Three-index conditions on a few orbitals: phosphine (PH₃), (8e, 7o)

The model geometry is C3v, with these bond lengths in Å: each P–H 1.43. Angle: H1–P–H2 93°. H is the Coulomb Hamiltonian of 8 electrons in the 7 natural orbitals of a ¹A′ CASSCF/def2-SVP solution, with 5 inner orbitals (4 a′, 1 a″) kept full. This finite model is defined by its integrals in double precision, and its lower bounds say nothing about the continuum.

Orbitals (Cs labels; main atomic weights):
1 (a′): on P; P 3s 74%, H 1s 13%
2 (a′): σ(P–H); P 3p 68%, H 1s 31%
3 (a′): σ(P–H1); P 3p 46%, H1 1s 35%
4 (a″): σ(P–H2, P–H3); H2/H3 1s 53%, P 3p 46%
5 (a′): σ*(P–H1); P 3p 53%, H1 1s 30%
6 (a″): σ*(P–H2, P–H3); P 3p 53%, H2/H3 1s 46%
7 (a′): σ*(P–H); H 1s 52%, P 3p 25%

The determinant Φ with occupations |2222000⟩ lies at −342.3623 hartree. E is H's lowest singlet eigenvalue, in millihartree (mEh) from there, and −E will be called the correlation energy. On which orbitals must T1 and T2′ be imposed to mend the DQG lower bound?

Energy bounds are rounded outwards (lower ones down, upper ones up). The gaps and percentages that follow come from the printed numbers.

⟨H⟩ is linear in the one- and two-electron density matrices (the moments), so its minimum under conditions that every state obeys is a lower bound, here certified in interval arithmetic. The minimizing moments are called the optimum. With annihilators a, occupations n = a†a and their total N, ⟨B†B⟩ ≥ 0 for any linear combination B of monomials aa (D), a†a† (Q) or a†a (G). For aaa (T1) or a†aa (T2), the three-electron terms cancel in ⟨B†B + BB†⟩ ≥ 0. T2′ is ⟨B†B + CC†⟩ ≥ 0, where C is of type a†aa and B adds single annihilators to it. The moments are spin-invariant, and obey the sum rules ⟨X(N − 8)⟩ = ⟨XS_z⟩ = 0 for X = 1 or a†a.

Full CI (260 ¹A′ functions) gives a state Ψ with the leading weights |2222000⟩ 0.960, |2202200⟩ 0.0054, |2220020⟩ 0.0054, |2112101⟩ 0.0038, |2121011⟩ 0.0038, |2211110⟩ 0.0028 and occupations 1.994, 1.980, 1.973, 1.973, 0.030, 0.030, 0.021. Ψ proves E ≤ −50.7586 and is numerically exact, so a lower bound's gap to that is its own slack. DQG gives E ≥ −57.10 in 0.2 s, a gap of 6.3414 mEh, or 12% of the correlation energy.

Restricted to k orbitals, T1 and T2′ are matrices with one row for each operator, or k(2k² − k + 1) spin-adapted rows. The DQG optimum, with (uncertified) occupations 1.989, 1.978, 1.969, 1.969, 0.036, 0.036, 0.022, violates them by over 10⁻⁵ on 2 of the 21 pairs, 16 of the 35 triples and 31 of the 35 quadruples of orbitals. An eigenvalue is the least value of a condition's mean square over B with coefficients of norm 1. Each line below adds the conditions on one of the most violated sets to DQG, or on all sets of a size at once, as separate matrices.
orbitals | rows | lowest eigenvalue | E ≥ | DQG gap closed
{1,2} | 14 | −0.00058 | −57.09 | 0.2%
{5,7} | 14 | −0.00023 | −57.10 | 0%
{1,2,3} | 48 | −0.0015 | −57.03 | 1.1%
{4,5,7} | 48 | −0.0014 | −57.08 | 0.3%
{2,3,4} | 48 | −0.0013 | −57.05 | 0.8%
{1,3,5,7} | 116 | −0.0039 | −56.41 | 11%
{1,2,5,7} | 116 | −0.0031 | −56.76 | 5.4%
{1,2,3,5} | 116 | −0.0029 | −56.61 | 7.7%
{1,2,3,7} | 116 | −0.0027 | −56.78 | 5.0%
all pairs | 294 | – | −57.09 | 0.2%
all triples | 1680 | – | −56.69 | 6.5%
all quadruples | 4060 | – | −55.20 | 30%

Now grow the best of those quadruples, 1 [on P], 3 [σ(P–H1)], 5 [σ*(P–H1)] and 7 [σ*(P–H)], by adding each time the orbital that exposes the lowest eigenvalue. The DQG optimum violates T1 on the set. Take B₁ = a₃↑a₁↓a₁↑, B₂ = a₇↓a₇↑a₃↑, B₃ = a₅↓a₅↑a₃↑ and B₄ = a₇↓a₅↑a₁↑ (braces are anticommutators).
rounded mean of | Ψ | DQG
{B₁†, B₁} = n₁↑n₁↓n₃↑ + (1−n₁↑)(1−n₁↓)(1−n₃↑) = 1 − n₁↑ − n₁↓ − n₃↑ + n₁↑n₁↓ + n₁↑n₃↑ + n₁↓n₃↑ | 0.98220 | 0.98212
{B₂†, B₂} = n₃↑n₇↑n₇↓ + (1−n₃↑)(1−n₇↑)(1−n₇↓) | 0.01135 | 0.01182
{B₃†, B₃} = n₃↑n₅↑n₅↓ + (1−n₃↑)(1−n₅↑)(1−n₅↓) | 0.00639 | 0.00472
{B₄†, B₄} = n₁↑n₅↑n₇↓ + (1−n₁↑)(1−n₅↑)(1−n₇↓) | 0.00452 | 0.00465
{B₁†, B₂} = [n₃↑ + (1−n₃↑)]a†₁↑a†₁↓a₇↓a₇↑ = a†₁↑a†₁↓a₇↓a₇↑ | −0.00934 | −0.00472
{B₁†, B₃} = [n₃↑ + (1−n₃↑)]a†₁↑a†₁↓a₅↓a₅↑ = a†₁↑a†₁↓a₅↓a₅↑ | −0.02988 | −0.04660
{B₁†, B₄} = [n₁↑ + (1−n₁↑)]a†₁↓a†₃↑a₇↓a₅↑ = a†₁↓a†₃↑a₇↓a₅↑ | 0.01155 | 0.02191
{B₂†, B₃} = [n₃↑ + (1−n₃↑)]a†₇↑a†₇↓a₅↓a₅↑ = a†₇↑a†₇↓a₅↓a₅↑ | 0.00415 | 0.00515
{B₂†, B₄} = [n₇↓ + (1−n₇↓)]a†₃↑a†₇↑a₅↑a₁↑ = a†₃↑a†₇↑a₅↑a₁↑ | −0.00181 | −0.00327
{B₃†, B₄} = [n₅↑ + (1−n₅↑)]a†₃↑a†₅↓a₇↓a₁↑ = a†₃↑a†₅↓a₇↓a₁↑ | −0.00015 | −0.00073
For B = B₁ − 8B₂ + 15B₃ − 7B₄, the last column gives ⟨B†B + BB†⟩ = 0.98212 + 64×0.01182 + 225×0.00472 + 49×0.00465 + 16×0.00472 − 30×0.04660 − 14×0.02191 − 240×0.00515 − 112×0.00327 + 210×0.00073 = −0.04971, against 1.29195 in Ψ.
The DQG optimum violates T2′ on the set. Take B₁ = a†₅↓a₇↑a₅↑ and B₂ = a†₇↓a₇↑a₅↑.
rounded mean of | Ψ | DQG
{B₁†, B₁} = n₅↑(1−n₅↓)n₇↑ + (1−n₅↑)n₅↓(1−n₇↑) = n₅↓ − n₅↑n₅↓ + n₅↑n₇↑ − n₅↓n₇↑ | 0.00242 | 0.00343
{B₂†, B₂} = n₅↑n₇↑(1−n₇↓) + (1−n₅↑)(1−n₇↑)n₇↓ | 0.00314 | 0.00094
{B₁†, B₂} = −[n₅↑n₇↑ − (1−n₅↑)(1−n₇↑)]a†₇↓a₅↓ = (1 − n₅↑ − n₇↑)a†₇↓a₅↓ | −0.00242 | −0.00207
In the last column the cross term's size exceeds the Cauchy–Schwarz limit √(0.00343×0.00094) = 0.00180. For B = B₁ + 2B₂, ⟨B†B + BB†⟩ = 0.00343 + 4×0.00094 − 4×0.00207 = −0.00109, against 0.00530 in Ψ. With 116 rows on {1,3,5,7} (0.3 s), E ≥ −56.41: 11% of the DQG gap is closed.

Adding orbital 2, 4 or 6 would expose an eigenvalue of −0.0038, −0.00089 or −0.0027, so 2 [σ(P–H)] is next. The previous optimum violates T1 on the enlarged set. Take B₁ = a₇↓a₃↑a₁↑, B₂ = a₅↓a₃↑a₂↑ and B₃ = a₇↓a₃↑a₂↑.
rounded mean of | Ψ | optimum
{B₁†, B₁} = n₁↑n₃↑n₇↓ + (1−n₁↑)(1−n₃↑)(1−n₇↓) = 1 − n₁↑ − n₃↑ − n₇↓ + n₁↑n₃↑ + n₁↑n₇↓ + n₃↑n₇↓ | 0.0066 | 0.0050
{B₂†, B₂} = n₂↑n₃↑n₅↓ + (1−n₂↑)(1−n₃↑)(1−n₅↓) | 0.0034 | 0.0030
{B₃†, B₃} = n₂↑n₃↑n₇↓ + (1−n₂↑)(1−n₃↑)(1−n₇↓) | 0.0038 | 0.0009
{B₁†, B₂} = [n₃↑ + (1−n₃↑)]a†₁↑a†₇↓a₅↓a₂↑ = a†₁↑a†₇↓a₅↓a₂↑ | 0.0000 | 0.0000
{B₁†, B₃} = [n₃↑n₇↓ − (1−n₃↑)(1−n₇↓)]a†₁↑a₂↑ = −(1 − n₃↑ − n₇↓)a†₁↑a₂↑ | −0.0014 | −0.0023
{B₂†, B₃} = [n₂↑n₃↑ − (1−n₂↑)(1−n₃↑)]a†₅↓a₇↓ = −(1 − n₂↑ − n₃↑)a†₅↓a₇↓ | −0.0024 | −0.0017
For B = B₁ + B₂ + 2B₃, the last column gives ⟨B†B + BB†⟩ = 0.0050 + 0.0030 + 4×0.0009 + 2×0.0000 − 4×0.0023 − 4×0.0017 = −0.0044, against 0.0100 in Ψ.
The previous optimum violates T2′ on the enlarged set. Take B₁ = a†₂↓a₃↑a₁↑, B₂ = a†₁↓a₃↑a₂↑ and B₃ = a†₁↓a₃↑a₁↑.
rounded mean of | Ψ | optimum
{B₁†, B₁} = n₁↑(1−n₂↓)n₃↑ + (1−n₁↑)n₂↓(1−n₃↑) = n₂↓ − n₁↑n₂↓ + n₁↑n₃↑ − n₂↓n₃↑ | 0.0064 | 0.0065
{B₂†, B₂} = (1−n₁↓)n₂↑n₃↑ + n₁↓(1−n₂↑)(1−n₃↑) | 0.0023 | 0.0014
{B₃†, B₃} = n₁↑(1−n₁↓)n₃↑ + (1−n₁↑)n₁↓(1−n₃↑) | 0.0010 | 0.0008
{B₁†, B₂} = −[n₃↑ + (1−n₃↑)]a†₁↑a†₁↓a₂↓a₂↑ = −a†₁↑a†₁↓a₂↓a₂↑ | −0.0024 | −0.0028
{B₁†, B₃} = −[n₁↑n₃↑ − (1−n₁↑)(1−n₃↑)]a†₁↓a₂↓ = (1 − n₁↑ − n₃↑)a†₁↓a₂↓ | 0.0002 | 0.0008
{B₂†, B₃} = [(1−n₁↓)n₃↑ − n₁↓(1−n₃↑)]a†₂↑a₁↑ = −(n₁↓ − n₃↑)a†₂↑a₁↑ | 0.0007 | 0.0011
For B = B₁ + 2B₂ − 2B₃, the last column gives ⟨B†B + BB†⟩ = 0.0065 + 4×0.0014 + 4×0.0008 − 4×0.0028 − 4×0.0008 − 8×0.0011 = −0.0079, against 0.0036 in Ψ. With 230 rows on {1,2,3,5,7} (0.6 s), E ≥ −54.87: 35% of the DQG gap is closed.

Adding orbital 4 or 6 would expose an eigenvalue of −0.0036 or −0.0042, so 6 [σ*(P–H2, P–H3)] is next. The previous optimum violates T2′ on the enlarged set. Take B₁ = a†₆↓a₆↑a₅↑ and B₂ = a†₇↓a₇↑a₅↑.
rounded mean of | Ψ | optimum
{B₁†, B₁} = n₅↑n₆↑(1−n₆↓) + (1−n₅↑)(1−n₆↑)n₆↓ = n₆↓ + n₅↑n₆↑ − n₅↑n₆↓ − n₆↑n₆↓ | 0.00313 | 0.00274
{B₂†, B₂} = n₅↑n₇↑(1−n₇↓) + (1−n₅↑)(1−n₇↑)n₇↓ | 0.00314 | 0.00135
{B₁†, B₂} = [n₅↑ + (1−n₅↑)]a†₆↑a†₇↓a₇↑a₆↓ = a†₆↑a†₇↓a₇↑a₆↓ | −0.00311 | −0.00213
In the last column the cross term's size exceeds the Cauchy–Schwarz limit √(0.00274×0.00135) = 0.00192. For B = 2B₁ + 3B₂, ⟨B†B + BB†⟩ = 4×0.00274 + 9×0.00135 − 12×0.00213 = −0.00245, against 0.00346 in Ψ. With 402 rows on {1,2,3,5,6,7} (1 s), E ≥ −53.51: 57% of the DQG gap is closed.

Orbital 4 [σ(P–H2, P–H3)] comes last. The previous optimum violates T1 on the enlarged set. Take B₁ = a₆↑a₅↑a₄↓ and B₂ = a₇↑a₅↑a₃↓.
rounded mean of | Ψ | optimum
{B₁†, B₁} = n₄↓n₅↑n₆↑ + (1−n₄↓)(1−n₅↑)(1−n₆↑) = 1 − n₄↓ − n₅↑ − n₆↑ + n₄↓n₅↑ + n₄↓n₆↑ + n₅↑n₆↑ | 0.00317 | 0.00263
{B₂†, B₂} = n₃↓n₅↑n₇↑ + (1−n₃↓)(1−n₅↑)(1−n₇↑) | 0.00214 | 0.00107
{B₁†, B₂} = [n₅↑ + (1−n₅↑)]a†₄↓a†₆↑a₇↑a₃↓ = a†₄↓a†₆↑a₇↑a₃↓ | 0.00239 | 0.00224
In the last column the cross term's size exceeds the Cauchy–Schwarz limit √(0.00263×0.00107) = 0.00168. For B = B₁ − B₂, ⟨B†B + BB†⟩ = 0.00263 + 0.00107 − 2×0.00224 = −0.00078, against 0.00053 in Ψ.
The previous optimum violates T2′ on the enlarged set. Take B₁ = a†₃↓a₅↑a₄↑, B₂ = a†₂↓a₅↑a₄↑, B₃ = a†₄↓a₇↑a₃↑ and B₄ = a†₄↓a₅↑a₃↑, with {B₁†, B₃} = {B₂†, B₃} = 0.
rounded mean of | Ψ | optimum
{B₁†, B₁} = (1−n₃↓)n₄↑n₅↑ + n₃↓(1−n₄↑)(1−n₅↑) = n₃↓ − n₃↓n₄↑ − n₃↓n₅↑ + n₄↑n₅↑ | 0.0173 | 0.0158
{B₂†, B₂} = (1−n₂↓)n₄↑n₅↑ + n₂↓(1−n₄↑)(1−n₅↑) | 0.0118 | 0.0111
{B₃†, B₃} = n₃↑(1−n₄↓)n₇↑ + (1−n₃↑)n₄↓(1−n₇↑) | 0.0111 | 0.0101
{B₄†, B₄} = n₃↑(1−n₄↓)n₅↑ + (1−n₃↑)n₄↓(1−n₅↑) | 0.0050 | 0.0033
{B₁†, B₂} = −[n₄↑n₅↑ − (1−n₄↑)(1−n₅↑)]a†₂↓a₃↓ = (1 − n₄↑ − n₅↑)a†₂↓a₃↓ | 0.0050 | 0.0047
{B₁†, B₄} = −[n₅↑ + (1−n₅↑)]a†₄↑a†₄↓a₃↓a₃↑ = −a†₄↑a†₄↓a₃↓a₃↑ | −0.0032 | −0.0032
{B₂†, B₄} = [n₅↑ + (1−n₅↑)]a†₄↑a†₄↓a₃↑a₂↓ = a†₄↑a†₄↓a₃↑a₂↓ | 0.0025 | 0.0025
{B₃†, B₄} = [n₃↑(1−n₄↓) − (1−n₃↑)n₄↓]a†₇↑a₅↑ = (n₃↑ − n₄↓)a†₇↑a₅↑ | −0.0048 | −0.0051
For B = B₁ − B₂ + B₃ + 3B₄, the last column gives ⟨B†B + BB†⟩ = 0.0158 + 0.0111 + 0.0101 + 9×0.0033 − 2×0.0047 − 6×0.0032 − 6×0.0025 − 6×0.0051 = −0.0075, against 0.0122 in Ψ. With 644 rows on {1,2,3,4,5,6,7} (2.4 s), E ≥ −50.8017: 99.3% of the DQG gap is closed, and 0.0431 mEh (0.085% of the correlation energy) is left.

Leaving one orbital out loses part of the full gain, from DQG to T1 and T2′ on all orbitals:
orbital | occupation in Ψ | E ≥ | share of the full gain lost
1 [on P] | 1.994 | −55.17 | 69%
2 [σ(P–H)] | 1.980 | −54.20 | 54%
3 [σ(P–H1)] | 1.973 | −54.13 | 53%
4 [σ(P–H2, P–H3)] | 1.973 | −53.51 | 43%
5 [σ*(P–H1)] | 0.030 | −54.20 | 54%
6 [σ*(P–H2, P–H3)] | 0.030 | −53.50 | 43%
7 [σ*(P–H)] | 0.021 | −54.16 | 53%

So 6 of the 7 orbitals, with 62% of the rows, bring 57% of what all 7 gain.